Bounds on the pair-binding energy of the complete graph on 5 sites in the attractive Hubbard model

The five sites have one orbital each, and the 10 bonds are 1–2–3–4–5, 1–3, 1–4, 1–5, 2–4, 2–5 and 3–5. The Hamiltonian is H = −t Σ hᵢⱼ + U Σ nᵢ↑nᵢ↓, where hᵢⱼ = Σσ (c†ᵢσ cⱼσ + h.c.) hops along a bond. Here t = −1 and U = −3, so energies are in units of |t|.

E(N) is the lowest energy of this finite lattice model with N electrons and any spin. We bound Δ = E(6) + E(4) − 2E(5).

Bounds are rounded outwards (lower ones down, upper ones up, after a tiny safety margin that can shift even round values). Differences and percentages come from the printed numbers.

The one-electron levels are −1 (four times) and 4, so five free electrons leave an open shell, with five in the four orbitals at −1.

energy | N = 4 | N = 5 | N = 6 | second difference
free electrons | −4.000 | −5.000 | −6.000 | 0.000
least interaction energy | −6 | −6 | −9 | −3
best determinant found (upper bounds) | −8.421 | −9.999 | −12.749 | −1.172
numerical eigenvector (upper bounds) | −8.999 | −10.138 | −13.424 | −2.147

The numerical eigenvectors have spins 0, 1/2 and 0. To prove Δ < 0, a lower bound on E(5) must exceed the mean of its neighbours' upper bounds, −11.2115. For each N we minimize ⟨H⟩ over moments for which ⟨A†B⟩ is a positive semidefinite matrix and ⟨A†(Σnᵢ − N)⟩ = 0, averaging over the 120 permutations of the sites that preserve H, and verify the dual solution in interval arithmetic. For N = 5 every multiplet has a member with total Sᶻ = ½, so that is fixed too. At odd N, operators that lead to an impossible sector are set to annihilate the state. Rung 0 draws A and B from 1, cᵢσ, nᵢ, nᵢ↑nᵢ↓, cᵢ↑cᵢ↓ and the spins Sᵢ, and each later rung adds a family, all together with adjoints, spin-rotated images and i ↔ j.

rung | added | most moments | seconds | E(4) ≥ | E(5) ≥ | E(6) ≥ | Δ ≥ | Δ ≤
0 | – | 13 | 0.1 | −10.001 | −11.001 | −15.001 | −4.726 | −0.421
1 | nᵢ↓cᵢ↑ on the 5 sites | 17 | 0.2 | −9.385 | −10.482 | −13.877 | −2.986 | −1.459
2 | c†ⱼ↓cᵢ↑cᵢ↓ on the 10 bonds | 28 | 0.2 | −9.269 | −10.457 | −13.767 | −2.760 | −1.509
3 | nᵢcⱼ↑ on the 10 bonds | 35 | 0.3 | −9.001 | −10.156 | −13.425 | −2.150 | −2.111
4 | c†ᵢσ cⱼσ′ and cᵢσ cⱼσ′ on the 10 bonds | 39 | 0.4 | −9.001 | −10.142 | −13.425 | −2.150 | −2.139

Rung 0 is the first to prove Δ < 0, so no chemical potential makes N = 5 the ground state. Moving one electron between two separate copies that hold 5 each lowers their total energy by 2.139 to 2.150. Rung 1 shows that the determinants' −1.172 is too high. The last brackets on the three energies are 0.002, 0.004 and 0.001 wide, which makes that on Δ 0.011 wide, or 0.51% of the trial states' |Δ|.

Rung 4 gives these bounds when it is told less about the sector. With only the mean number fixed, it admits an equal mixture of 4 and 6 electrons, so no list of operators could prove Δ < 0.

rung 4 with | E(4) ≥ | E(5) ≥ | E(6) ≥ | Δ ≥ | Δ ≤
no condition on Sᶻ | −9.001 | −11.221 | −13.425 | −2.150 | 0.019
only ⟨Σnᵢ⟩ = N | −9.001 | −11.221 | −13.425 | −2.150 | 0.019

These are some of the last rung's uncertified moments, with the symmetry-averaged trial states' in brackets.

moment | N = 4 | N = 5 | N = 6
⟨n₁⟩ | 0.800 (0.800) | 1.000 (1.000) | 1.200 (1.200)
Σ⟨nᵢ↑nᵢ↓⟩ | 1.727 (1.727) | 1.807 (1.804) | 2.551 (2.551)

Around other electron numbers, rung 4 gives:

N | E(N) ≥ | E(N) ≤ | Δ ≥ | trial Δ | Δ ≤
2 | −4.521 | −4.520 | – | – | –
3 | −5.606 | −5.605 | −2.312 | −2.309 | −2.307
4 | −9.001 | −8.999 | 2.250 | 2.255 | 2.259
5 | −10.142 | −10.138 | −2.150 | −2.147 | −2.139
6 | −13.425 | −13.424 | 2.158 | 2.163 | 2.165
7 | −14.548 | −14.547 | −2.104 | −2.102 | −2.100
8 | −17.773 | −17.772 | – | – | –